Lower bounds from smaller clusters, for charges (−2, +3, +2, −3) of masses (10, 5, 5, 1)

Four point charges move in continuous three-dimensional space, with H = Σ pᵢ²/2mᵢ + Σᵢ<ⱼ qᵢqⱼ/rᵢⱼ and ħ = 1. Particles 1 to 4 have charges −2, +3, +2, −3 and masses 10, 5, 5, 1. E is the bottom of the spectrum, at zero total momentum. Labels such as 12 name groups of particles. Bound E by splitting H.

Bounds are rounded outwards (lower ones down, upper ones up). Gaps, and percentages of them, come from the printed numbers.

If H is split into pieces, E is at least the sum of their ground energies. An attraction −g/r with kinetic energy νk²/2, where the momentum k is conjugate to the separation, has the ground energy −g²/(2ν). An isolated pair has ν = 1/mᵢ + 1/mⱼ:
attracting pairs | g | ν | energy alone
12 | 6 | 0.3 | −60
13 | 4 | 0.3 | −80/3
24 | 9 | 1.2 | −33.75
34 | 6 | 1.2 | −15

Drop the repulsions (14, 23) and divide each particle's kinetic energy equally among its attractions. Rounded down, the pairs get ν₁₂ = ν₁₃ = 0.15; ν₂₄ = ν₃₄ = 0.6, so E ≥ −½[36/0.15 + 16/0.15 + 81/0.6 + 36/0.6] ≥ −270.84. Better, particle 1 gives all to 12; 2 gives all to 12; 3 gives all to 13; 4 gives 0.6 to 24 and 0.4 to 34. Then ν₁₂ = 0.3; ν₁₃ = 0.2; ν₂₄ = 0.6; ν₃₄ = 0.4, and E ≥ −½[36/0.3 + 16/0.2 + 81/0.6 + 36/0.4] = −212.50.

At zero total momentum p₁ can be eliminated, and any combination Σcₙpₙ with cⱼ − cᵢ = 1 (and c₁ = 0) is conjugate to the separation of i and j. A semidefinite program picks
k₁₂ = p₂ + 0.277p₃ + 0.526p₄, ν₁₂ = 0.279
k₁₃ = 0.167p₂ + p₃ + 0.392p₄, ν₁₃ = 0.239
k₂₄ = −0.121p₂ + 0.095p₃ + 0.879p₄, ν₂₄ = 0.83
k₃₄ = 0.057p₂ − 0.232p₃ + 0.768p₄, ν₃₄ = 0.581
To three decimals, Σνk² is 0.3p₂² + 0.299p₃² + 1.098p₄² + 0.2p₂·p₃ + 0.199p₂·p₄ + 0.2p₃·p₄, and twice the kinetic energy is 0.3p₂² + 0.3p₃² + 1.1p₄² + 0.2p₂·p₃ + 0.2p₂·p₄ + 0.2p₃·p₄. Unrounded, the latter minus the former is positive semidefinite. So E ≥ −½[36/0.279 + 16/0.239 + 81/0.83 + 36/0.581] ≥ −177.77.

A triple can also keep part of a repulsion. Each takes a positive part of the kinetic form, which fixes its three ν (rounded here, with their shares of the isolated values; the rest of each is spent in triples that lack that pair). Its energy is at least inf (hφ)/φ for its Hamiltonian h and any φ > 0 (Barta). Here log φ is a polynomial of 255 terms in compactified distances, and Bernstein expansions verify the infimum. With optimized shares:
123: potential −2.64/r₁₂ − 3.44/r₁₃ + 3.42/r₂₃, with ν₁₂ = 0.1278 (43%), ν₁₃ = 0.2152 (72%), ν₂₃ = 0.0951 (24%). Its pair 13 alone would have −27.49, and the triple is above −27.814.
124: potential −3.36/r₁₂ − 5.85/r₂₄ + 5.22/r₁₄, with ν₁₂ = 0.1710 (57%), ν₂₄ = 0.4955 (41%), ν₁₄ = 0.2077 (19%). Its pair 24 alone would have −34.53, and the triple is above −34.877.
134: potential −0.56/r₁₃ − 1.14/r₃₄ + 0.78/r₁₄, with ν₁₃ = 0.05752 (19%), ν₃₄ = 0.16936 (14%), ν₁₄ = 0.03958 (3.6%). Its pair 34 alone would have −3.837, and the triple is above −3.875.
234: potential −3.15/r₂₄ − 4.86/r₃₄ + 2.58/r₂₃, with ν₂₄ = 0.6528 (54%), ν₃₄ = 0.8767 (73%), ν₂₃ = 0.0252 (6.3%). Its pair 34 alone would have −13.47, and the triple is above −16.607.
So E ≥ −27.814 − 34.877 − 3.875 − 16.607 ≥ −83.18.

From above, 200 correlated Gaussians give E ≤ −77.19, in ball arithmetic. Relative to that energy:
pieces | E ≥ | gap | seconds
pairs, equal shares | −270.84 | 251% | –
pairs, tuned shares | −212.50 | 175% | –
pairs, mixed momenta | −177.77 | 130% | 0.03
triples | −83.18 | 7.8% | 83
Thus −83.18 ≤ E ≤ −77.19, from the row for triples. Triples close 94% of the gap that pairs leave.

The rest is uncertified. The triples' own trial energies add up to −82.41, so up to about 13% of their gap comes from bounding them, and the rest from the splitting. With the repulsions dropped, the best triples would give about −173. In the Gaussian state the repulsion is 20.0 (14) and 18.6 (23), or 38% of the pairs' gap of 100.58. Each triple's mean in that state exceeds its bound. The last column is the loss, relative to |E|, of the best splitting without that triple and its copies.
triple | mean | excess, over all copies | loss without it
123 | −26.671 | 1.143 | 23%
124 | −32.915 | 1.962 | 30%
134 | −2.656 | 1.219 | 1.3%
234 | −14.953 | 1.654 | 18%

The relaxations' optimal ⟨1/r⟩, beside the Gaussian state's:
pairs | coupling | pairs' optimum | triples' optimum | Gaussians
12 | −6 | 21.5 | 16 | 19.6
13 | −4 | 16.7 | 7.1 | 3.34
14 | +6 | dropped | 3.1 | 3.34
23 | +6 | dropped | 3.7 | 3.10
24 | −9 | 10.8 | 5.2 | 3.56
34 | −6 | 10.3 | 5.4 | 5.05